Proving Temple's hypothesis for ¹A₁, ³A₁ and ³E in HeH₄⁴⁺ (centred tetrahedron, R = 3 bohr)

Two electrons move in the continuum around fixed nuclei: He, H(2), H(3) and H(4) form a regular tetrahedron, at a distance R from H(1) at its centre, where R = 3. In atomic units Ĥ = h₁ + h₂ + 1/r₁₂, with h = −∇²/2 − 1/r_H(1) − 2/r_He − 1/r_H(2) − 1/r_H(3) − 1/r_H(4). Energies omit the nuclear repulsion, 3·1/3 + 2/3 + 3·1/4.899 + 3·2/4.899 ≈ 3.504. The point group is C3v, with H(1) at (0, 0, 0.50), He at (0, 0, −2.50) and H(2) at (2.83, 0, 1.50) and the others placed by symmetry. In each of the sectors ¹A₁ (totally symmetric), ³A₁ and ³E (transforming like x), the levels are E₀ ≤ E₁ ≤ …, with each multiplet counted once. How much repulsion must a bound on E₁ keep for Temple's inequality to bound E₀?

Bounds are rounded outwards (lower ones and ρ down, upper ones up). Gaps and widths come from the printed numbers, and the gaps are rounded up.

For a normalized ψ of K symmetrized correlated Gaussians, λ = ⟨Ĥ⟩ is an upper bound and r = (Ĥ − λ)ψ is the residual. If λ < ρ ≤ E₁, then (Ĥ − E₀)(Ĥ − ρ) ≥ 0, which gives Temple's E₀ ≥ λ − ‖r‖²/(ρ − λ). Even with half its kinetic energy, h is certified to stay above −6.7. So with T the electrons' kinetic energy and any s > 0, Ĥ + c ≥ (T + s)/2 for c = 13.4 + s/2. Dividing the product by Ĥ + c discounts the residual's short wavelengths, and gives the weighted bound E₀ ≥ λ − μ(ρ + c)/(ρ − λ) for a certified μ ≥ 2⟨r|(T + s)⁻¹|r⟩. Both norms are rounded up far enough to cover the rounding of λ.

The states of h below −0.815 are counted by the eigenvalues above 1 of its Birman–Schwinger kernel. Expanding that in 1925 Sturmians, with a bound on the rest, shows that eigenvalue number 25 is at most 0.986, so there are only 24: 9×a₁ + 7×e + a₂. Gaussian orbitals |i⟩ approximate those, and 2×e + 2×a₁ more, marked °, allow for correlation. Bounds on their residuals prove h ≥ Σ eᵢ|i⟩⟨i| − 0.815(1 − P), where P projects on all 30. These are the main ones used below, with their radius about the centre of charge, their mean inverse distance from each kind of centre (which shows where they sit) and their e:

orbital | √⟨r²⟩ | ⟨1/r_H(1)⟩ | ⟨1/r_He⟩ | ⟨1/r_H(2)⟩ | e
1a₁ | 2.58 | 0.34 | 1.98 | 0.21 | −2.9573
2a₁ | 1.66 | 1.05 | 0.37 | 0.34 | −2.1486
1e | 3.00 | 0.41 | 0.25 | 0.45 | −1.6896
3a₁ | 3.06 | 0.47 | 0.30 | 0.44 | −1.6077
4a₁ | 2.7 | 0.57 | 0.43 | 0.31 | −1.4433
2e | 3.1 | 0.35 | 0.47 | 0.29 | −1.4237
5a₁ | 4.1 | 0.27 | 0.54 | 0.20 | −1.2321
3e | 3.3 | 0.37 | 0.30 | 0.30 | −1.2165
6a₁ | 3.6 | 0.39 | 0.29 | 0.31 | −1.1203
4e | 3.8 | 0.35 | 0.32 | 0.27 | −1.0584
5e | 4.3 | 0.29 | 0.26 | 0.25 | −0.9904
7a₁ | 4.0 | 0.33 | 0.33 | 0.28 | −0.9878
8a₁ | 4.9 | 0.30 | 0.21 | 0.25 | −0.9113
7e | 5.3 | 0.23 | 0.25 | 0.21 | −0.8334
10a₁° | 3.6 | 0.61 | 0.96 | 0.29 | −0.6542

Without repulsion a configuration has its bare energy, the sum of its e. A state with an electron outside P is only known to lie above −2.9573 − 0.815 = −3.7723, a ceiling on every bound from these orbitals. Bazley's projection restores part of the repulsion: by Cauchy–Schwarz, 1/r₁₂ is at least the operator that is (Q r₁₂ Q)⁻¹ on a set Q of configurations and 0 elsewhere, so that replacement lowers every level. A bound is set either by an eigenvalue of the matrix inside Q or by something left outside. Q starts from the lowest two configurations. Each later step adds the lowest one outside if that holds the bound down, and otherwise the one that gains most at that step. The first few give a certificate: with their bare energies D on a diagonal and a rounded matrix M ≥ Q r₁₂ Q, completing squares in D + M⁻¹ − x leaves as many negative ones as there are eigenvalues below x. That is done with the exact M⁻¹ and shown rounded, without terms under 0.0005, and rounding M and x can leave it a little below the table's row for the same configurations. The conclusions use each table's last row, and not these short certificates. Each table also shows how far below λ the two bounds on E₀ fall with that ρ, rounded up.

¹A₁ has 11·12/2 (a₁⊗a₁) + 9·10/2 (e⊗e) + 1·2/2 (a₂⊗a₂) = 112 configurations. With K = 128 (45 s), λ = −4.88493, ‖r‖² = 0.125, s = 5, c = 15.9 and μ = 1.50×10⁻⁵.

added to Q | its bare energy | ρ set by | ρ | ρ − λ | Temple gap | weighted gap
nothing |  | 1a₁ 2a₁ | −5.106 | −0.22107 | no bound | no bound
(1a₁)² | −2.9573 − 2.9573 = −5.9146 | Q's matrix | −5.016 | −0.13107 | no bound | no bound
1a₁ 2a₁ | −2.9573 − 2.1486 = −5.1059 | Q's matrix | −4.771 | 0.11393 | 1.10 | 0.00147
1a₁ 3a₁ | −2.9573 − 1.6077 = −4.5650 | Q's matrix | −4.762 | 0.12293 | 1.02 | 0.00136
1a₁ 4a₁ | −2.9573 − 1.4433 = −4.4006 | Q's matrix | −4.757 | 0.12793 | 0.978 | 0.00131
1a₁ 7a₁ | −2.9573 − 0.9878 = −3.9451 | Q's matrix | −4.754 | 0.13093 | 0.955 | 0.00128
1a₁ 10a₁° | −2.9573 − 0.6542 = −3.6115 | Q's matrix | −4.752 | 0.13293 | 0.941 | 0.00126
all 112 |  | Q's matrix | −4.742 | 0.14293 | 0.875 | 0.00118

In this order it takes two configurations to lift ρ above λ. For the first three, with x = −4.763:

rows of M | rows of M⁻¹, to four decimals | diagonal of D + M⁻¹ − x
1.113  −0.221  −0.089 | 0.9151  0.0712  0.0316 | −0.2365
−0.221  3.186  −0.780 | 0.0712  0.3339  0.0615 | −0.0090
−0.089  −0.780  4.337 | 0.0316  0.0615  0.2423 | 0.4403

The quadratic form is about 0.440(v₃ + 0.072v₁ + 0.140v₂)² − 0.239(v₁ − 0.280v₂)² + 0.0011v₂². Outside Q nothing is below 1a₁ 4a₁ at −4.4006, so E₁ ≥ −4.763, against the table's −4.762.

³A₁ has 11·10/2 (a₁⊗a₁) + 9·8/2 (e⊗e) = 91 configurations. With K = 128 (44 s), λ = −4.775731, ‖r‖² = 0.0980, s = 5, c = 15.9 and μ = 7.65×10⁻⁶.

added to Q | its bare energy | ρ set by | ρ | ρ − λ | Temple gap | weighted gap
nothing |  | 1a₁ 3a₁ | −4.565 | 0.210731 | 0.466 | 0.000412
1a₁ 2a₁ | −2.9573 − 2.1486 = −5.1059 | 1a₁ 3a₁ | −4.565 | 0.210731 | 0.466 | 0.000412
1a₁ 3a₁ | −2.9573 − 1.6077 = −4.5650 | 1a₁ 4a₁ | −4.401 | 0.374731 | 0.262 | 0.000235
1a₁ 4a₁ | −2.9573 − 1.4433 = −4.4006 | Q's matrix | −4.325 | 0.450731 | 0.218 | 0.000197
1a₁ 7a₁ | −2.9573 − 0.9878 = −3.9451 | Q's matrix | −4.321 | 0.454731 | 0.216 | 0.000195
1a₁ 8a₁ | −2.9573 − 0.9113 = −3.8686 | Q's matrix | −4.320 | 0.455731 | 0.216 | 0.000195
1a₁ 6a₁ | −2.9573 − 1.1203 = −4.0776 | Q's matrix | −4.319 | 0.456731 | 0.215 | 0.000194
all 91 |  | Q's matrix | −4.314 | 0.461731 | 0.213 | 0.000192

Dropping the repulsion already gives ρ > λ. For the first three, with x = −4.326:

rows of M | rows of M⁻¹, to four decimals | diagonal of D + M⁻¹ − x
3.26  −0.73  −0.25 | 0.3222  0.0576  0.0327 | −0.4577
−0.73  4.39  −0.54 | 0.0576  0.2426  0.0426 | 0.0036
−0.25  −0.54  3.41 | 0.0327  0.0426  0.3024 | 0.2278

The quadratic form is about −0.458(v₁ − 0.126v₂ − 0.072v₃)² + 0.230(v₃ + 0.203v₂)² + 0.0014v₂². Outside Q nothing is below 1a₁ 5a₁ at −4.1894, so E₁ ≥ −4.326, against the table's −4.325.

³E has 11·9 (a₁⊗e) + 9·8/2 (e⊗e) + 9·1 (e⊗a₂) = 144 configurations. With K = 128 (47 s), λ = −4.405047, ‖r‖² = 0.141, s = 5, c = 15.9 and μ = 1.25×10⁻⁵.

added to Q | its bare energy | ρ set by | ρ | ρ − λ | Temple gap | weighted gap
nothing |  | 1a₁ 2e | −4.381 | 0.024047 | 5.87 | 0.005988
1a₁ 1e | −2.9573 − 1.6896 = −4.6469 | 1a₁ 2e | −4.381 | 0.024047 | 5.87 | 0.005988
1a₁ 2e | −2.9573 − 1.4237 = −4.3810 | 1a₁ 3e | −4.174 | 0.231047 | 0.611 | 0.000635
1a₁ 3e | −2.9573 − 1.2165 = −4.1738 | Q's matrix | −4.035 | 0.370047 | 0.382 | 0.000401
1a₁ 7e | −2.9573 − 0.8334 = −3.7907 | Q's matrix | −4.032 | 0.373047 | 0.378 | 0.000398
2e 5a₁ | −1.4237 − 1.2321 = −2.6558 | Q's matrix | −4.031 | 0.374047 | 0.377 | 0.000397
1a₁ 5e | −2.9573 − 0.9904 = −3.9477 | Q's matrix | −4.030 | 0.375047 | 0.376 | 0.000396
all 144 |  | Q's matrix | −4.024 | 0.381047 | 0.371 | 0.000390

Dropping the repulsion already gives ρ > λ. For the first three, with x = −4.037:

rows of M | rows of M⁻¹, to four decimals | diagonal of D + M⁻¹ − x
4.36  −0.82  0.00 | 0.2419  0.0669  0.0090 | −0.3680
−0.82  3.04  −0.56 | 0.0669  0.3558  0.0480 | 0.0118
0.00  −0.56  4.15 | 0.0090  0.0480  0.2474 | 0.1106

The quadratic form is about −0.368(v₁ − 0.182v₂ − 0.025v₃)² + 0.111(v₃ + 0.448v₂)² + 0.0018v₂². Outside Q nothing is below 1a₁ 4e at −4.0157, so E₁ ≥ −4.037, against the table's −4.035.

Below, E₀ is enclosed by λ and the smallest gap. Separate Ritz calculations bound E₁ from above. The width of E₀'s enclosure is given relative to the ionization energy (the ion's ground energy, from a separate trial function, less this level's upper bound: −2.954 + 4.884 = 1.930 for ¹A₁, −2.954 + 4.775 = 1.821 for ³A₁, −2.954 + 4.405 = 1.451 for ³E).

sector | leading configurations of E₀ → E₁ (uncertified) | E₀ | width | E₁ | E₁ − E₀
¹A₁ | (1a₁)² (55%) → 1a₁ 2a₁ (52%) | [−4.88611, −4.88493] | 0.061% | [−4.742, −4.680] | [0.142, 0.207]
³A₁ | 1a₁ 2a₁ (97%) → 1a₁ 3a₁ (91%) | [−4.775923, −4.775731] | 0.011% | [−4.314, −4.303] | [0.461, 0.473]
³E | 1a₁ 1e (96%) → 1a₁ 2e (72%) | [−4.405437, −4.405047] | 0.027% | [−4.024, −4.010] | [0.381, 0.396]

The second Ritz value of ψ's Gaussians, −4.301 in ³A₁ and −4.001 in ³E, is above E₁ and would be a false ρ. The lowest triplet is ³A₁, as the same methods give ³E ≥ −4.405437 and at least −3.7723 in every other sector.